Do the charges −1, −1.1 and 1.2 bind at masses 1, 1 and 1/2?

In the 3D continuum (ħ = 1), three particles with masses 1, 1 and 1/2 and charges −1, −1.1 and 1.2 have
H = p₁²/2 + p₂²/2 + p₃² + 1.1/r₁₂ − 1.2/r₁₃ − 1.32/r₂₃.
E is the bottom of the spectrum at zero total momentum, with no exchange symmetry imposed.

Final and intermediate bounds are rounded outwards (lower ones down, upper ones up), with their coefficients rounded in the safe direction. Percentages come from the printed numbers.

1. The threshold. The atom 13 has reduced mass 1/3 and energy −0.24 and the atom 23 has reduced mass 1/3 and energy −0.2904, so binding means E < −0.2904. Far away, particle 1 feels −1/(10r), which guarantees some binding but not how much.

2. One exponential. Any state's mean energy bounds E from above. Put r₁₂ = x + y, r₁₃ = x + z, r₂₃ = y + z, with volume r₁₂r₁₃r₂₃ dx dy dz. For the weight exp(−αx − βy − γz), let Π = αβγ. In units of 1/Π³, the overlap (the integral of 1) is 2(α + β + γ)(αβ + αγ + βγ) − 4Π, and the integral of 1/r₁₂ is 2α²β² + (α + β + γ)Π. By parts, ψ = e^(−F) has ⟨p²⟩ = ⟨∇²F⟩/2. Between two exponentials with exponents a, b and a′, b′ at a particle, its p² gives (a + b)(a′ + b′) − (ab′ + a′b)(1 − cos θ), with θ the angle there, and the integral of 1 − cos θ₁ is 4α²(β + γ). Take ψ = exp(−r₁₂/2 − r₁₃/2 − 13r₂₃/2).
ψ² has (α, β, γ) = (2, 14, 14), Π = 392 and overlap 2·30·252 − 4·392 = 13552. 1/r₁₂ gives 2·28² + 11760 = 13328, 1/r₁₃ gives 2·28² + 11760 = 13328 and 1/r₂₃ gives 2·196² + 11760 = 88592.
Then p₁² gives (1/2)·13328 + (1/2)·13328 = 13328, p₂² gives (1/2)·13328 + (13/2)·88592 = 582512 and p₃² gives (1/2)·13328 + (13/2)·88592 = 582512. The kinetic energy is (1/2)·13328 + (1/2)·582512 + 582512 = 880432 and the net attraction is −1.1·13328 + 1.2·13328 + 1.32·88592 = 118274.24.
Multiplying the exponents by λ gives ⟨H⟩ ≤ 64.9670λ² − 8.72743λ. At λ ≈ 0.06717, E ≤ −8.72743²/(4·64.9670) ≤ −0.29310. That is 0.93% below −0.2904.

3. Two exponentials. Take ψ = φ + 2χ/3, with φ = exp(−8r₁₃ − 4r₂₃) and χ = exp(−r₁₂ − r₁₃ − 8r₂₃).
φ² has (α, β, γ) = (16, 8, 24), Π = 3072 and overlap 2·48·704 − 4·3072 = 55296. 1/r₁₂ gives 2·128² + 147456 = 180224, 1/r₁₃ gives 2·384² + 147456 = 442368 and 1/r₂₃ gives 2·192² + 147456 = 221184.
Then p₁² gives 8·442368 = 3538944, p₂² gives 4·221184 = 884736 and p₃² gives 8·442368 + 4·221184 = 4423680. The kinetic energy is (1/2)·3538944 + (1/2)·884736 + 4423680 = 6635520 and the net attraction is −1.1·180224 + 1.2·442368 + 1.32·221184 = 624558.08.
φχ has (α, β, γ) = (10, 13, 21), Π = 2730 and overlap 2·44·613 − 4·2730 = 43024. 1/r₁₂ gives 2·130² + 120120 = 153920, 1/r₁₃ gives 2·210² + 120120 = 208320 and 1/r₂₃ gives 2·273² + 120120 = 269178. The three 1 − cos θ give 13600, 20956 and 40572.
Then p₁² gives 16·43024 − 8·13600 = 579584, p₂² gives 36·43024 − 4·20956 = 1465040 and p₃² gives 108·43024 − 68·40572 = 1887696. The kinetic energy is (1/2)·579584 + (1/2)·1465040 + 1887696 = 2910008 and the net attraction is −1.1·153920 + 1.2·208320 + 1.32·269178 = 435986.96.
χ² has (α, β, γ) = (4, 18, 18), Π = 1296 and overlap 2·40·468 − 4·1296 = 32256. 1/r₁₂ gives 2·72² + 51840 = 62208, 1/r₁₃ gives 2·72² + 51840 = 62208 and 1/r₂₃ gives 2·324² + 51840 = 261792.
Then p₁² gives 62208 + 62208 = 124416, p₂² gives 62208 + 8·261792 = 2156544 and p₃² gives 62208 + 8·261792 = 2156544. The kinetic energy is (1/2)·124416 + (1/2)·2156544 + 2156544 = 3297024 and the net attraction is −1.1·62208 + 1.2·62208 + 1.32·261792 = 351786.24.
Relative to φ², the other two have the weights (4/3)·(512/455)³ ≈ 1.899829 and (4/9)·(64/27)³ ≈ 5.919242. The sums are about 327965.3 for the norm, 31679920 for the kinetic energy and 3535167 for the attraction.
Multiplying the exponents by λ gives ⟨H⟩ ≤ 96.5954λ² − 10.7790λ. At λ ≈ 0.05579, E ≤ −10.7790²/(4·96.5954) ≤ −0.30070.

Result: E ≤ −0.30070. The system is bound by at least 0.30070 − 0.2904 = 0.0103, or about 3.5% of the atom's binding energy. A large basis gives −0.30841 (uncertified), so the proof finds about 57% of the binding.
Step 3's state has ⟨1/r₁₂⟩ ≤ 0.144, ⟨1/r₁₃⟩ ≈ 0.205 and ⟨1/r₂₃⟩ ≈ 0.388. So it stays below −0.2904 while the coefficient of 1/r₁₂ is under 1.1 + 0.0103/0.144 ≥ 1.171.

Second case. Three particles with masses 1, 1 and 1/2 and charges −1, −1.1 and 3/2 have
H = p₁²/2 + p₂²/2 + p₃² + 1.1/r₁₂ − 3/(2r₁₃) − 1.65/r₂₃.

1. The threshold. The atom 13 has reduced mass 1/3 and energy −3/8 and the atom 23 has reduced mass 1/3 and energy −0.45375, so binding means E < −0.45375. Far away, particle 1 feels −0.4/r, which guarantees some binding but not how much.

2. One exponential. Take ψ = exp(−r₁₂/2 − 3r₁₃ − 9r₂₃/2).
ψ² has (α, β, γ) = (7, 10, 15), Π = 1050 and overlap 2·32·325 − 4·1050 = 16600. 1/r₁₂ gives 2·70² + 33600 = 43400, 1/r₁₃ gives 2·105² + 33600 = 55650 and 1/r₂₃ gives 2·150² + 33600 = 78600.
Then p₁² gives (1/2)·43400 + 3·55650 = 188650, p₂² gives (1/2)·43400 + (9/2)·78600 = 375400 and p₃² gives 3·55650 + (9/2)·78600 = 520650. The kinetic energy is (1/2)·188650 + (1/2)·375400 + 520650 = 802675 and the net attraction is −1.1·43400 + (3/2)·55650 + 1.65·78600 = 165425.
Multiplying the exponents by λ gives ⟨H⟩ ≤ 48.3540λ² − 9.96536λ. At λ ≈ 0.1030, E ≤ −9.96536²/(4·48.3540) ≤ −0.51344. That is 13.2% below −0.45375.

3. Two exponentials. Take ψ = φ + χ, with φ = exp(−r₁₂ − 2r₁₃ − 7r₂₃) and χ = exp(−7r₁₃ − 4r₂₃).
φ² has (α, β, γ) = (6, 16, 18), Π = 1728 and overlap 2·40·492 − 4·1728 = 32448. 1/r₁₂ gives 2·96² + 69120 = 87552, 1/r₁₃ gives 2·108² + 69120 = 92448 and 1/r₂₃ gives 2·288² + 69120 = 235008.
Then p₁² gives 87552 + 2·92448 = 272448, p₂² gives 87552 + 7·235008 = 1732608 and p₃² gives 2·92448 + 7·235008 = 1829952. The kinetic energy is (1/2)·272448 + (1/2)·1732608 + 1829952 = 2832480 and the net attraction is −1.1·87552 + (3/2)·92448 + 1.65·235008 = 430128.
φχ has (α, β, γ) = (10, 12, 20), Π = 2400 and overlap 2·42·560 − 4·2400 = 37440. 1/r₁₂ gives 2·120² + 100800 = 129600, 1/r₁₃ gives 2·200² + 100800 = 180800 and 1/r₂₃ gives 2·240² + 100800 = 216000. The three 1 − cos θ give 12800, 17280 and 35200.
Then p₁² gives 21·37440 − 7·12800 = 696640, p₂² gives 32·37440 − 4·17280 = 1128960 and p₃² gives 99·37440 − 57·35200 = 1700160. The kinetic energy is (1/2)·696640 + (1/2)·1128960 + 1700160 = 2612960 and the net attraction is −1.1·129600 + (3/2)·180800 + 1.65·216000 = 485040.
χ² has (α, β, γ) = (14, 8, 22), Π = 2464 and overlap 2·44·596 − 4·2464 = 42592. 1/r₁₂ gives 2·112² + 108416 = 133504, 1/r₁₃ gives 2·308² + 108416 = 298144 and 1/r₂₃ gives 2·176² + 108416 = 170368.
Then p₁² gives 7·298144 = 2087008, p₂² gives 4·170368 = 681472 and p₃² gives 7·298144 + 4·170368 = 2768480. The kinetic energy is (1/2)·2087008 + (1/2)·681472 + 2768480 = 4152720 and the net attraction is −1.1·133504 + (3/2)·298144 + 1.65·170368 = 581468.8.
Relative to φ², the other two have the weights 2·(18/25)³ = 0.746496 and (54/77)³ ≈ 0.3449126. The sums are about 75087.3 for the norm, 6215370 for the kinetic energy and 992764 for the attraction.
Multiplying the exponents by λ gives ⟨H⟩ ≤ 82.7753λ² − 13.2214λ. At λ ≈ 0.07986, E ≤ −13.2214²/(4·82.7753) ≤ −0.52795.

Result: E ≤ −0.52795. The system is bound by at least 0.52795 − 0.45375 = 0.0742, or about 16.4% of the atom's binding energy. A large basis gives −0.54230 (uncertified), so the proof finds about 84% of the binding.
Step 3's state has ⟨1/r₁₂⟩ ≤ 0.245, ⟨1/r₁₃⟩ ≈ 0.351 and ⟨1/r₂₃⟩ ≈ 0.484. So it stays below −0.45375 while the coefficient of 1/r₁₂ is under 1.1 + 0.0742/0.245 ≥ 1.40.